3-state Potts model on the pyrochlore lattice, with J₁, J₂, J₃ and J₄

The infinite pyrochlore lattice has sites (0,0,0), (1,1,0), (1,0,1), (0,1,1), repeated with periods (2,2,0), (2,0,2) and (0,2,2), with metric R² = x² + y² + z². Each site has one of 3 colours s, and H = Σ J δ(sᵢ, sⱼ), counting each pair once, with couplings labelled by symmetry class.

class | R² | example | pairs per site
1 | 2 | (0,0,0) to (1,1,0) | 3
2 | 6 | (0,0,0) to (2,−1,1) | 6
3 | 8 | (0,0,0) to (−2,2,0), no site at its midpoint | 3
4 | 10 | (0,0,0) to (−3,1,0) | 6

Bound the ground-state energy per site, E₀, for (J₁, J₂, J₃, J₄) = (3, 2, 2, −2), (4, 2, 2, 1) and (1, 1, 1, 1).

With spatial averages P = ⟨δ(sᵢ, sⱼ)⟩, the energy per site is E = 3J₁P₁ + 6J₂P₂ + 3J₃P₃ + 6J₄P₄. An inequality that holds in every state of a small cluster can be averaged over all the cluster's symmetry images. That makes it a linear constraint on these moments in any configuration, periodic or not. Below, a, b, c, … are the values on a cluster's sites, in order, and brackets give the classes of their pairs. Each step adds a constraint that the last optimum violates, and minimizes E again. The steps were picked from a wider search, with the final certificate known.

For (3, 2, 2, −2), E = 9P₁ + 12P₂ + 6P₃ − 12P₄. Term by term, E ≥ −12 at the moments (P₁, P₂, P₃, P₄) = (0, 0, 0, 1).
On the triangle a (0,0,0), b (−3,1,0), c (0,1,1) [ac in class 1; ab, bc in 4], weights 1, −1, 1 give ⟨Σ N²⟩ = 3 + 2P₁ − 4P₄ ≥ 1, or L₁ = 1 + P₁ − 2P₄ ≥ 0. Here N is the total weight of the sites of one colour, and 3 integers with a given sum have the least Σ N² when as equal as possible. It was −1 at the last optimum; now linear programming gives E ≥ −6 at (0, 0, 0, 1/2).
On the tetrahedron a (1,1,0), b (2,2,0), c (0,1,1), d (2,0,2) [ab, ac in 1; ad, bc, cd in 2; bd in 3], unit weights give ⟨Σ N²⟩ = 4 + 4P₁ + 6P₂ + 2P₃ ≥ 4+1+1, or L₂ = −1 + 2P₁ + 3P₂ + P₃ ≥ 0. It was −1; now E ≥ −9/2 at (1/2, 0, 0, 3/4).
On the tetrahedron a (3,0,−1), b (3,−1,0), c (0,0,0), d (1,1,0) [ab, cd in 1; ad in 2; bd in 3; ac, bc in 4], weights 1, 1, −1, 1 give ⟨Σ N²⟩ = 4 + 2P₂ + 2P₃ − 4P₄ ≥ 1+1, or L₃ = 1 + P₂ + P₃ − 2P₄ ≥ 0. It was −1/2; now E ≥ −3 at (1/5, 1/5, 0, 3/5).
The certificate is E + 3 = 3L₁ + 3L₂ + 3L₃, in which no term is negative. From above, a search of periodic cells suggests colour 1 where z ≡ 0 mod 3; colour 2 for 2; otherwise colour 3 (12-site cell). Per cell 12 of 36, 0 of 72, 12 of 36 and 48 of 72 pairs are alike, and the moments are (1/3, 0, 1/3, 2/3), so E₀ = −3.
Relative to the ordering energy (a uniformly random configuration’s energy minus this one’s), 5 + 3 = 8, the gap went 113%, 38%, 19%, 0, and dropping one constraint reopens it to 38% (L₁), 38% (L₂) or 19% (L₃). The simpler choice of colour 1 at (1,1,0); colour 2 at (0,1,1); otherwise colour 3, with periods (2,2,0), (2,0,2), (0,2,2) (4-site cell) has moments (1/6, 1/6, 1, 1/6), so the certificate's nonzero terms are L₁ = 5/6, L₂ = 5/6 and L₃ = 11/6, and it lies 3·(5/6) + 3·(5/6) + 3·(11/6) = 21/2 above the lower bound.

For (4, 2, 2, 1), E = 12P₁ + 12P₂ + 6P₃ + 6P₄. With L₁ to L₃, E ≥ 4 at (0, 1/3, 0, 0).
On the regular tetrahedron a (0,0,0), b (1,1,0), c (1,0,1), d (0,1,1) [all pairs in class 1], unit weights give ⟨Σ N²⟩ = 4 + 12P₁ ≥ 4+1+1, or L₄ = −1 + 6P₁ ≥ 0. It was −1; now E ≥ 14/3 at (1/6, 2/9, 0, 0).
On the tetrahedron a (2,0,−2), b (2,−2,0), c (0,0,0), d (1,1,0) [cd in 1; ad in 2; ab, ac, bc in 3; bd in 4], unit weights give ⟨Σ N²⟩ = 4 + 2P₁ + 2P₂ + 6P₃ + 2P₄ ≥ 4+1+1, or L₅ = −1 + P₁ + P₂ + 3P₃ + P₄ ≥ 0. It was −11/18; now E ≥ 41/8 at (1/6, 7/48, 11/48, 0).
On the tetrahedron a (3,−1,0), b (2,2,0), c (1,0,1), d (4,1,1) [ac, ad, bc, bd in 2; ab, cd in 4], unit weights give ⟨Σ N²⟩ = 4 + 8P₂ + 4P₄ ≥ 4+1+1, or L₆ = −1 + 4P₂ + 2P₄ ≥ 0. It was −5/12; now E ≥ 6 at (1/6, 1/6, 1/6, 1/6).
On a (1,1,0), b (2,2,0), c (1,0,1), d (0,1,1), e (3,2,1), f (2,3,1), g (2,0,2), k (3,1,2), l (0,2,2), m (1,3,2), o (2,1,3) [ab, ac, ad, be, bf, cd, cg, dl, ef, ek, fm, gk, go, ko, lm in 1; ae, af, ag, al, bc, bd, bk, bm, ck, cl, co, dg, dm, eg, em, eo, fk, fl, lo, mo in 2; ak, am, bg, bl, ce, df, do, fo, gl, km in 3; ao, bo, cf, cm, de, dk, el, fg, gm, kl in 4], unit weights give ⟨Σ N²⟩ = 11 + 30P₁ + 40P₂ + 20P₃ + 20P₄ ≥ 16+16+9, or L₇ = −3 + 3P₁ + 4P₂ + 2P₃ + 2P₄ ≥ 0. It was −7/6; now E ≥ 19/2 at (1/6, 0, 2/3, 7/12).
The certificate is E − 19/2 = (1/2)L₄ + 3L₇. Take colour 1 at (0,0,0), (1,0,1), (1,2,3), (1,0,5); colour 2 at (0,1,1), (0,2,2), (0,3,3), (0,1,5); otherwise colour 3, with periods (2,0,2), (0,4,0), (−2,2,4) (12-site cell). Per cell 6 of 36, 12 of 72, 27 of 36 and 12 of 72 pairs are alike, and the moments are (1/6, 1/6, 3/4, 1/6), so E₀ = 19/2.
Relative to the ordering energy, 12 − 19/2 = 5/2, the gap went 220%, 193%, 175%, 140%, 0, and dropping one constraint reopens it to 20% (L₄) or 140% (L₇). The simpler choice of colour 1 at (1,1,0); colour 2 at (0,1,1); otherwise colour 3, with periods (2,2,0), (2,0,2), (0,2,2) (4-site cell) has moments (1/6, 1/6, 1, 1/6), so the certificate's nonzero term is L₇ = 1/2, and it lies 3·(1/2) = 3/2 above the lower bound.

For (1, 1, 1, 1), E = 3P₁ + 6P₂ + 3P₃ + 6P₄. With L₁ to L₇, E ≥ 99/28 at (9/14, 1/4, 1/28, 0).
On a (3,0,−1), b (3,−1,0), c (0,0,0), d (0,1,1), e (3,2,1), f (3,1,2), with [ab] for δ(a, b), add these lines, whose means follow the arrows:
  [ab] + [ef] − [cd] → P₁
  [ae] + [bf] → 2P₃
  [ac] + [af] + [bc] + [be] + [de] + [df] → 6P₄
Over 3⁶ states the least sum is 1, so L₈ = −1 + P₁ + 2P₃ + 6P₄ ≥ 0. It was −2/7; now E ≥ 147/40 at (13/20, 9/40, 1/40, 1/20).
On the tetrahedron a (2,0,−2), b (2,−2,0), c (0,0,0), d (0,1,1) [cd in 1; ab, ac, bc in 3; ad, bd in a further class 5, with R² = 14], weights 1, 1, 1, −1 give ⟨Σ N²⟩ = 4 − 2P₁ + 6P₃ − 4P₅ ≥ 1+1, or 1 − P₁ + 3P₃ − 2P₅ ≥ 0. On the tetrahedron a (4,0,0), b (1,1,0), c (2,3,1), d (2,0,2) [bc, bd in 2; ad in 3; ab, cd in 4; ac in 5], unit weights give ⟨Σ N²⟩ = 4 + 4P₂ + 2P₃ + 4P₄ + 2P₅ ≥ 4+1+1, or −1 + 2P₂ + P₃ + 2P₄ + P₅ ≥ 0. Adding these two with weights 1 and 2 cancels P₅ and leaves L₉ = −1 − P₁ + 4P₂ + 5P₃ + 4P₄ ≥ 0. It was −17/40; now E ≥ 174/47 at (28/47, 11/47, 5/47, 3/94).
On a (3,0,−1), b (2,1,−1), c (3,−1,0), d (0,0,0), e (1,1,0), f (2,2,0), g (2,−1,1), k (1,0,1), l (0,1,1), m (3,2,1), o (2,0,2), p (3,1,2), add:
  7([ac] + [mp]) + 2([ab] + [cg] + [fm] + [op]) + [bf] + [go] − ([be] + [ef] + [gk] + [ko]) − 2[ek] − 11[dl] → 7P₁
  3([ag] + [bc] + [bd] + [dg] + [fl] + [fp] + [lo] + [mo]) + 2([af] + [bm] + [co] + [gp]) + [ae] + [bk] + [ck] + [eg] + [em] + [eo] + [fk] + [kp] → 40P₂
  8([am] + [cp]) + [bg] + [fo] → 18P₃
  8([ad] + [cd] + [lm] + [lp]) + 7([ap] + [cm]) + 3([ao] + [bp] + [cf] + [gm]) + [bo] + [fg] → 60P₄
Over 3¹² states the least sum is 18, so L₁₀ = −18 + 7P₁ + 40P₂ + 18P₃ + 60P₄ ≥ 0. It was −30/47; now E ≥ 1524/407 at (238/407, 101/407, 35/407, 3/74).
The certificate is E − 1524/407 = (675/814)L₇ + (45/814)L₈ + (3/407)L₉ + (27/407)L₁₀. Take colour 1 at (1,3,−2), (0,−1,−1), (1,2,−1), (0,0,0), (1,1,0), (1,0,1), (0,1,1), (1,−1,2), (0,2,2), (1,−2,3), (0,3,3), (0,4,4); colour 2 at (1,−1,−2), (0,2,−2), (1,−2,−1), (0,3,−1), (3,3,0), (0,4,0), (3,2,1), (0,5,1), (2,0,2), (3,1,2), (3,0,3), (2,1,3); otherwise colour 3, with periods (4,0,0), (2,6,0), (2,0,6) (36-site cell). Per cell 60 of 108, 48 of 216, 0 of 108 and 48 of 216 pairs are alike, and the moments are (5/9, 2/9, 0, 2/9), so 1524/407 ≤ E₀ ≤ 13/3. The gap, (45/814)·(8/9) + (3/407)·(2/9) + (27/407)·(73/9) = 719/1221, comes from L₈ = 8/9, L₉ = 2/9 and L₁₀ = 73/9. The search did not close it.
Relative to the ordering energy, 6 − 13/3 = 5/3, the gap went 48%, 40%, 38%, 35%, and dropping one constraint widens it to 91% (L₇), 37% (L₈) or 38% (L₁₀). Dropping another loses only 0.12% (L₉) of that energy. The simpler choice of colour 1 where x + y − z ≡ 2, 6 mod 8; colour 2 for 0; otherwise colour 3 (8-site cell) has moments (1/2, 1/4, 1/2, 0), so the certificate's nonzero terms are L₇ = 1/2, L₈ = 1/2, L₉ = 2 and L₁₀ = 9/2, and it lies (675/814)·(1/2) + (45/814)·(1/2) + (3/407)·2 + (27/407)·(9/2) = 615/814 above the lower bound.

The searches whose results were kept took 3 s.